Two-electron density-matrix bounds for thymine (C₅H₆N₂O₂), (8e, 8o)

The model geometry is Cs, with these bond lengths in Å: C1–C2 1.49; C2–C3 1.34; C2–C5 1.46; C3–N1 1.37; C4–N1 1.38; C4–O1 1.21; C4–N2 1.37; C5–N2 1.39; C5–O2 1.21; C1–H1 1.09; C1–H2, C1–H3 1.09; C3–H4 1.08; N1–H5 1.01; N2–H6 1.01. Angles: C3–C2–C1 124°, C5–C2–C1 117°, N1–C3–C2 122°, N2–C5–C2 114°, O2–C5–C2 126°, O1–C4–N1 123°, H1–C1–C2 111°, H2–C1–C2 110°, H4–C3–C2 122°, H5–N1–C3 121°, H6–N2–C5 116°. Dihedrals: H2–C1–C2–C3 121°, N1–C3–C2–C1 180°, N2–C5–C2–C1 180°, O2–C5–C2–C1 0°, C4–N1–C3–C2 0°, O1–C4–N1–C3 180°, C3–C2–C1–H1 0°, C5–C2–C1–H1 180°, H4–C3–C2–C1 0°, H5–N1–C3–C2 180°, H6–N2–C5–C2 180°. H is the Coulomb Hamiltonian of 8 electrons in the 8 natural orbitals of a ¹A′ CASSCF/6-31G solution, with 29 inner orbitals (26 a′, 3 a″) kept full. This finite model is defined by its integrals in double precision, and its lower bounds say nothing about the continuum.

Orbitals (Cs labels; main atomic weights):
1 (a′): σ(C4–N2); N2 2p 46%, C4 2p 28%
2 (a″): π(C4–O1); O1 2p 56%, C4 2p 24%
3 (a″): π(C5–O2, C2–C5); O2 2p 39%, C5 2p 21%, O1 2p 16%
4 (a″): π(C2–C3); C2 2p 36%, C3 2p 32%, O2 2p 25%
5 (a″): π*(C2–C3); C3 2p 41%, C2 2p 22%, C5 2p 14%
6 (a″): π*(C–O, C–C); C5 2p 27%, C4 2p 22%, C2 2p 14%
7 (a″): π*(C–N, C–O, C–C); C4 2p 31%, C5 2p 14%, O1 2p 13%
8 (a′): σ*(C4–N2); C4 2p 29%, N2 2p 27%, C4 2s 23%

The determinant Φ with occupations |22220000⟩ lies at −451.2961 hartree. E is H's lowest singlet eigenvalue, in millihartree (mEh) from there, and −E will be called the correlation energy. How closely does each positivity condition bound E, and what does it forbid?

Energy bounds are rounded outwards (lower ones down, upper ones up). The gaps and percentages that follow come from the printed numbers, and are rounded down where marked ≥.

⟨H⟩ is linear in the one- and two-electron density matrices (the moments), so its minimum under conditions that every state obeys is a lower bound, here certified in interval arithmetic. The minimizing moments are called the optimum. With annihilators a, occupations n = a†a and their total N, ⟨B†B⟩ ≥ 0 for any linear combination B of monomials aa (D), a†a† (Q) or a†a (G). For aaa (T1) or a†aa (T2), the three-electron terms cancel in ⟨B†B + BB†⟩ ≥ 0. The moments are spin-invariant, and obey the sum rules ⟨X(N − 8)⟩ = ⟨XS_z⟩ = 0 for X = 1 or a†a. So the 8 electrons form 10 singlet and 18 triplet pairs, as do the 8 holes. The 616 distinct moments fill blocks of these sizes.
operators | A′ | A″
D, Q, spin 0 | 24 | 12
D, Q, spin 1 | 16 | 12
G, spin 0 | 40 | 24
G, spin 1 | 40 | 24
T1, spin 1/2 | 74 | 94
T1, spin 3/2 | 30 | 26
T2, spin 1/2 | 224 | 288
T2, spin 3/2 | 104 | 120

H couples Φ by V = 94 mEh to a function with occupations |22202000⟩ that lies Δ = 622 above it, so those two alone reach about Δ/2 − √(V² + Δ²/4) = −14. Full CI (924 ¹A′ functions) gives a state Ψ with the leading weights |22220000⟩ 0.898, |22202000⟩ 0.024, |22111100⟩ 0.013, |21120110⟩ 0.0072, |02220002⟩ 0.0058, |20220110⟩ 0.0057 and occupations 1.986, 1.952, 1.939, 1.911, 0.093, 0.062, 0.042, 0.014. Ψ proves E ≤ −102.2006 and is numerically exact, so a lower bound's gap to that is its own slack. Among cheaper upper bounds, CISD (87 functions) gives −95.4, CISDT (299 functions) gives −95.7 and CISDTQ (625 functions) gives −102.037.

In the ladder, Pauli caps each spin orbital at one electron. An eigenvalue is the least value of a condition's mean square over B with coefficients of norm 1, and the last column has those below −10⁻⁵ of the next two conditions, at each optimum.
conditions | E ≥ | gap | gap over −E | seconds | eigenvalues
D | −3796 | 3693.7994 | 3614% | 0.2 | Q −3.0, G −12
D+Pauli | −2730 | 2627.7994 | 2571% | 0.3 | Q −1.0, G −6.0
DQ | −545 | 442.7994 | 433% | 0.4 | G −3.0, T1 −0.50
DG | −107.34 | 5.1394 | 5.0% | 0.6 | Q −0.034, T1 −0.032
DQG | −105.86 | 3.6594 | 3.6% | 0.8 | T1 −0.0054, T2 −0.0079
DQG+T1 | −102.970 | 0.7694 | 0.75% | 1.6 | T2 −0.0011
DQG+T2 | −102.2503 | 0.0497 | 0.049% | 7.7 | T1 −0.00003
DQG+T1+T2 | −102.2457 | 0.0451 | 0.044% | 8.7 | –

D alone lets orbital 1 [σ(C4–N2)] hold 3.86 electrons, and Pauli closes 29% of the D gap.

The D+Pauli optimum violates Q, for example on orbital 1 [σ(C4–N2)]. For B = a†₁↑a†₁↓, B†B = (1−n₁↑)(1−n₁↓) = 1 − n₁↑ − n₁↓ + n₁↑n₁↓ has the mean 0.006 in Ψ, but −0.965 in that optimum. In all, Q closes 83% of the D+Pauli gap. Imposing this inequality alone gives E ≥ −2275, or 21% of the gain from Q.

The DQ optimum violates G, for example on orbitals 1 [σ(C4–N2)], 4 [π(C2–C3)], 5 [π*(C2–C3)] and 8 [σ*(C4–N2)]. Take B₁ = a†₈↑a₅↓ and B₂ = a†₁↑a₄↓.
rounded mean of | Ψ | DQ
B₁†B₁ = n₅↓(1−n₈↑) = n₅↓ − n₅↓n₈↑ | 0.046 | 0.096
B₂†B₂ = (1−n₁↑)n₄↓ = n₄↓ − n₁↑n₄↓ | 0.006 | 0.092
B₁†B₂ = a†₅↓a₈↑a†₁↑a₄↓ = a†₁↑a†₅↓a₈↑a₄↓ | −0.001 | 0.755
In the last column the cross term's size exceeds the Cauchy–Schwarz limit √(0.096×0.092) = 0.094. For B = B₁ − B₂, ⟨B†B⟩ = 0.096 + 0.092 − 2×0.755 = −1.322, against 0.054 in Ψ. In all, G closes 99.2% of the DQ gap. Imposing this 2×2 block alone gives E ≥ −524, or 4.8% of the gain from G. All of G on these 4 orbitals gives E ≥ −318, or 52% of that gain.

The DG optimum violates Q, for example on orbitals 1 [σ(C4–N2)], 4 [π(C2–C3)] and 5 [π*(C2–C3)]. Take B₁ = a†₅↑a†₅↓, B₂ = a†₄↑a†₄↓ and B₃ = a†₁↑a†₁↓.
rounded mean of | Ψ | DG
B₁†B₁ = (1−n₅↑)(1−n₅↓) = 1 − n₅↑ − n₅↓ + n₅↑n₅↓ | 0.940 | 0.943
B₂†B₂ = (1−n₄↑)(1−n₄↓) = 1 − n₄↑ − n₄↓ + n₄↑n₄↓ | 0.032 | 0.030
B₃†B₃ = (1−n₁↑)(1−n₁↓) = 1 − n₁↑ − n₁↓ + n₁↑n₁↓ | 0.006 | 0.007
B₁†B₂ = a₅↓a₅↑a†₄↑a†₄↓ = a†₄↑a†₄↓a₅↓a₅↑ | −0.154 | −0.157
B₁†B₃ = a₅↓a₅↑a†₁↑a†₁↓ = a†₁↑a†₁↓a₅↓a₅↑ | 0.000 | −0.009
B₂†B₃ = a₄↓a₄↑a†₁↑a†₁↓ = a†₁↑a†₁↓a₄↓a₄↑ | 0.000 | 0.016
For B = B₁ + 5B₂ − 4B₃, the last column gives ⟨B†B⟩ = 0.943 + 25×0.030 + 16×0.007 − 10×0.157 + 8×0.009 − 40×0.016 = −0.333, against 0.296 in Ψ. In all, Q closes 29% of the DG gap. Imposing this 3×3 block alone gains next to nothing. All of Q on these 3 orbitals gains next to nothing.

The DQG optimum violates T1, for example on orbitals 1 [σ(C4–N2)], 7 [π*(C–N, C–O, C–C)] and 8 [σ*(C4–N2)]. For B = a₈↑a₇↓a₁↑ (braces are anticommutators), {B†, B} = n₁↑n₇↓n₈↑ + (1−n₁↑)(1−n₇↓)(1−n₈↑) = 1 − n₁↑ − n₇↓ − n₈↑ + n₁↑n₇↓ + n₁↑n₈↑ + n₇↓n₈↑ has the mean 0.0001 in Ψ, but −0.0008 in that optimum. In all, T1 closes 79% of the DQG gap. Imposing this inequality alone gives E ≥ −105.83, or 1.0% of the gain from T1. All of T1 on these 3 orbitals gives E ≥ −105.81, or 1.7% of that gain.

The DQG optimum violates T2, for example on orbitals 1 [σ(C4–N2)], 3 [π(C5–O2, C2–C5)], 6 [π*(C–O, C–C)] and 8 [σ*(C4–N2)]. Take B₁ = a†₁↓a₆↑a₁↑ and B₂ = a†₃↓a₈↑a₁↑.
rounded mean of | Ψ | DQG
{B₁†, B₁} = n₁↑(1−n₁↓)n₆↑ + (1−n₁↑)n₁↓(1−n₆↑) = n₁↓ − n₁↑n₁↓ + n₁↑n₆↑ − n₁↓n₆↑ | 0.0003 | 0.0000
{B₂†, B₂} = n₁↑(1−n₃↓)n₈↑ + (1−n₁↑)n₃↓(1−n₈↑) | 0.0001 | −0.0002
{B₁†, B₂} = −[n₁↑ + (1−n₁↑)]a†₃↓a†₆↑a₈↑a₁↓ = −a†₃↓a†₆↑a₈↑a₁↓ | 0.0000 | −0.0010
The last column's −0.0002 for B₂ is already impossible, and the cross term makes it worse. For B = B₁ + B₂, ⟨B†B + BB†⟩ = 0.0000 − 0.0002 − 2×0.0010 = −0.0022, against 0.0004 in Ψ. In all, T2 closes 99% of the DQG gap. Imposing this 2×2 block alone gives E ≥ −105.84, or 0.6% of the gain from T2. All of T2 on these 4 orbitals gives E ≥ −105.79, or 1.9% of that gain.

The DQG+T1 optimum violates T2, for example on orbitals 1 [σ(C4–N2)], 6 [π*(C–O, C–C)], 7 [π*(C–N, C–O, C–C)] and 8 [σ*(C4–N2)]. Take B₁ = a†₇↓a₈↑a₁↑ and B₂ = a†₆↓a₈↑a₁↑.
rounded mean of | Ψ | DQG+T1
{B₁†, B₁} = n₁↑(1−n₇↓)n₈↑ + (1−n₁↑)n₇↓(1−n₈↑) = n₇↓ − n₁↑n₇↓ + n₁↑n₈↑ − n₇↓n₈↑ | 0.000066 | 0.000081
{B₂†, B₂} = n₁↑(1−n₆↓)n₈↑ + (1−n₁↑)n₆↓(1−n₈↑) | 0.000059 | 0.000060
{B₁†, B₂} = −[n₁↑n₈↑ − (1−n₁↑)(1−n₈↑)]a†₆↓a₇↓ = (1 − n₁↑ − n₈↑)a†₆↓a₇↓ | −0.000025 | −0.000080
In the last column the cross term's size exceeds the Cauchy–Schwarz limit √(0.000081×0.000060) = 0.000070. For B = B₁ + B₂, ⟨B†B + BB†⟩ = 0.000081 + 0.000060 − 2×0.000080 = −0.000019, against 0.000075 in Ψ. In all, T2 closes 94% of the DQG+T1 gap. Imposing this 2×2 block alone gains next to nothing. All of T2 on these 4 orbitals gives E ≥ −102.964, or 0.8% of the gain from T2.

The optima's moments, here and above, are uncertified. In this selection, n with no arrow counts both spins, and S is an orbital's spin.
rounded mean of | Ψ | DQG+T1+T2 | DQG+T1 | DQG | DQ
n₁ | 1.986 | 1.986 | 1.986 | 1.985 | 1.000
n₂ | 1.952 | 1.952 | 1.952 | 1.951 | 1.000
n₃ | 1.939 | 1.939 | 1.939 | 1.938 | 1.000
n₄ | 1.911 | 1.911 | 1.910 | 1.907 | 1.000
n₅ | 0.093 | 0.093 | 0.094 | 0.096 | 1.000
n₆ | 0.062 | 0.062 | 0.063 | 0.064 | 1.000
n₇ | 0.042 | 0.042 | 0.042 | 0.044 | 1.000
n₈ | 0.014 | 0.014 | 0.014 | 0.015 | 1.000
a†₅↑a†₅↓a₄↓a₄↑ | −0.154 | −0.154 | −0.152 | −0.156 | 0.000
a†₈↑a†₈↓a₁↓a₁↑ | −0.080 | −0.080 | −0.080 | −0.081 | 0.000
a†₆↑a†₆↓a₃↓a₃↑ | −0.070 | −0.070 | −0.072 | −0.084 | −0.067
S₃·S₄ | −0.015 | −0.015 | −0.015 | −0.012 | 0.028
S₅·S₆ | −0.013 | −0.013 | −0.013 | −0.010 | −0.128

So −102.2457 ≤ E ≤ −102.2006. CISD provably holds at least 95.4/105.86 ≥ 90.1% of the correlation energy by DQG, and 95.4/102.2457 ≥ 93.3% by DQG+T1+T2.